The zero-point energy of springs on a sawtooth ring of three triangles

Each site has a position x and a momentum p = −i∂/∂x. Enclose the lowest eigenvalue E₀ of
  (a) 2H = Σ pᵢ² + x₁² + x₂² + x₃² + x₄² + x₅² + x₆² + 2(x₁ − x₂)² + 4(x₁ − x₃)² + 4(x₁ − x₅)² + 2(x₁ − x₆)² + 2(x₂ − x₃)² + 2(x₃ − x₄)² + 4(x₃ − x₅)² + 2(x₄ − x₅)² + 2(x₅ − x₆)²
  (b) 2H = Σ pᵢ² + 4x₁² + 2x₂² + 4x₃² + 2x₄² + 4x₅² + 2x₆² + 2(x₁ − x₂)² + (x₁ − x₃)² + (x₁ − x₅)² + 2(x₁ − x₆)² + 2(x₂ − x₃)² + 2(x₃ − x₄)² + (x₃ − x₅)² + 2(x₄ − x₅)² + 2(x₅ − x₆)²

Bounds are rounded outwards (lower ones down, upper ones up), and the rounded matrix W has its diagonal lowered where the proof needs it. Percentages come from the rounded numbers as printed.

(a) The potential is xᵀKx/2, with K = [[13, −2, −4, 0, −4, −2], [−2, 5, −2, 0, 0, 0], [−4, −2, 13, −2, −4, 0], [0, 0, −2, 5, −2, 0], [−4, 0, −4, −2, 13, −2], [−2, 0, 0, 0, −2, 5]]. Dropping the springs gives E₀ ≥ 3, and a product of Gaussians gives E₀ ≤ ½Σ√Kᵢᵢ = 3√5/2 + 3√13/2 ≤ 8.7625. The exact answer is ½ tr √K, so let W be a rounded, symmetric √K. With A = ∇ + Wx and R = K − W², 2H = A†·A + ΣWᵢᵢ + xᵀRx. If R is diagonally dominant then R ⪰ 0, and ½ tr W is a lower bound. The energy of the state exp(−xᵀWx/2) exceeds that by ¼ tr(RW⁻¹), which is at most (tr R)/(4w) if W ⪰ w > 0.

Keeping only the diagonal and the bonds, take W = [[3.2, −0.4, −0.7, 0, −0.7, −0.4], [−0.4, 1.8, −0.4, 0, 0, 0], [−0.7, −0.4, 3.2, −0.4, −0.7, 0], [0, 0, −0.4, 1.8, −0.4, 0], [−0.7, 0, −0.7, −0.4, 3.2, −0.4], [−0.4, 0, 0, 0, −0.4, 1.8]].
Then R = [[1.46, −0.28, −0.17, −0.56, −0.17, −0.28], [−0.28, 1.44, −0.28, −0.16, −0.56, −0.16], [−0.17, −0.28, 1.46, −0.28, −0.17, −0.56], [−0.56, −0.16, −0.28, 1.44, −0.28, −0.16], [−0.17, −0.56, −0.17, −0.28, 1.46, −0.28], [−0.28, −0.16, −0.56, −0.16, −0.28, 1.44]], whose diagonal dominates by 0, 0, 0, 0, 0, 0. So E₀ ≥ 7.5. Gershgorin's discs give w = 1, and E₀ ≤ 7.5 + 8.7/(4·1) = 9.675, which does not improve on the earlier upper bound.

Take W = [[3.36, −0.44, −0.7, −0.12, −0.7, −0.44], [−0.44, 2.1, −0.44, −0.08, −0.12, −0.08], [−0.7, −0.44, 3.36, −0.44, −0.7, −0.12], [−0.12, −0.08, −0.44, 2.1, −0.44, −0.08], [−0.7, −0.12, −0.7, −0.44, 3.36, −0.44], [−0.44, −0.08, −0.12, −0.08, −0.44, 2.1]].
Then R = [[0.3288, −0.0344, −0.0852, −0.0312, −0.0852, −0.0344], [−0.0344, 0.1756, −0.0344, 0.0304, −0.0312, 0.0304], [−0.0852, −0.0344, 0.3288, −0.0344, −0.0852, −0.0312], [−0.0312, 0.0304, −0.0344, 0.1756, −0.0344, 0.0304], [−0.0852, −0.0312, −0.0852, −0.0344, 0.3288, −0.0344], [−0.0344, 0.0304, −0.0312, 0.0304, −0.0344, 0.1756]], whose diagonal dominates by 0.0584, 0.0148, 0.0584, 0.0148, 0.0584, 0.0148. So E₀ ≥ 8.19. Gershgorin's discs give w = 0.94, and E₀ ≤ 8.19 + 1.5132/(4·0.94) ≤ 8.5925.

Hence 8.19 ≤ E₀ ≤ 8.5925, a gap of 7.2% of the upper bound on what the springs add (8.5925 − 3 = 5.5925). Numerically (uncertified) E₀ ≈ 8.3246, so the upper bound has 67% of the slack.

(b) Now K = [[10, −2, −1, 0, −1, −2], [−2, 6, −2, 0, 0, 0], [−1, −2, 10, −2, −1, 0], [0, 0, −2, 6, −2, 0], [−1, 0, −1, −2, 10, −2], [−2, 0, 0, 0, −2, 6]]. Without springs, E₀ ≥ 3 + 3√2/2 ≥ 5.1213, and a product of Gaussians gives E₀ ≤ ½Σ√Kᵢᵢ = 3√6/2 + 3√10/2 ≤ 8.4177.

Take W = [[3, −0.4, −0.2, 0, −0.2, −0.4], [−0.4, 2.2, −0.4, 0, 0, 0], [−0.2, −0.4, 3, −0.4, −0.2, 0], [0, 0, −0.4, 2.2, −0.4, 0], [−0.2, 0, −0.2, −0.4, 3, −0.4], [−0.4, 0, 0, 0, −0.4, 2.2]].
Then R = [[0.6, 0, 0, −0.16, 0, 0], [0, 0.84, 0, −0.16, −0.16, −0.16], [0, 0, 0.6, 0, 0, −0.16], [−0.16, −0.16, 0, 0.84, 0, −0.16], [0, −0.16, 0, 0, 0.6, 0], [0, −0.16, −0.16, −0.16, 0, 0.84]], whose diagonal dominates by 0.44, 0.36, 0.44, 0.36, 0.44, 0.36. So E₀ ≥ 7.8. Gershgorin's discs give w = 1.4, and E₀ ≤ 7.8 + 4.32/(4·1.4) = 60/7 ≤ 8.5715, which does not improve on the earlier upper bound.

Take W = [[3.05, −0.4, −0.2, −0.05, −0.2, −0.4], [−0.4, 2.3, −0.4, −0.05, −0.05, −0.05], [−0.2, −0.4, 3.05, −0.4, −0.2, −0.05], [−0.05, −0.05, −0.4, 2.3, −0.4, −0.05], [−0.2, −0.05, −0.2, −0.4, 3.05, −0.4], [−0.4, −0.05, −0.05, −0.05, −0.4, 2.3]].
Then R = [[0.295, 0.0275, −0.02, 0.0675, −0.02, 0.0275], [0.0275, 0.3825, 0.0275, 0.0275, 0.0675, 0.0275], [−0.02, 0.0275, 0.295, 0.0275, −0.02, 0.0675], [0.0675, 0.0275, 0.0275, 0.3825, 0.0275, 0.0275], [−0.02, 0.0675, −0.02, 0.0275, 0.295, 0.0275], [0.0275, 0.0275, 0.0675, 0.0275, 0.0275, 0.3825]], whose diagonal dominates by 0.1325, 0.205, 0.1325, 0.205, 0.1325, 0.205. So E₀ ≥ 8.025. Gershgorin's discs give w = 1.35, and E₀ ≤ 8.025 + 2.0325/(4·1.35) = 6049/720 ≤ 8.4014.

Hence 8.025 ≤ E₀ ≤ 8.4014, a gap of 11% of the upper bound on what the springs add (8.4014 − 5.1213 = 3.2801). Numerically E₀ ≈ 8.2382, so the lower bound has 57% of the slack.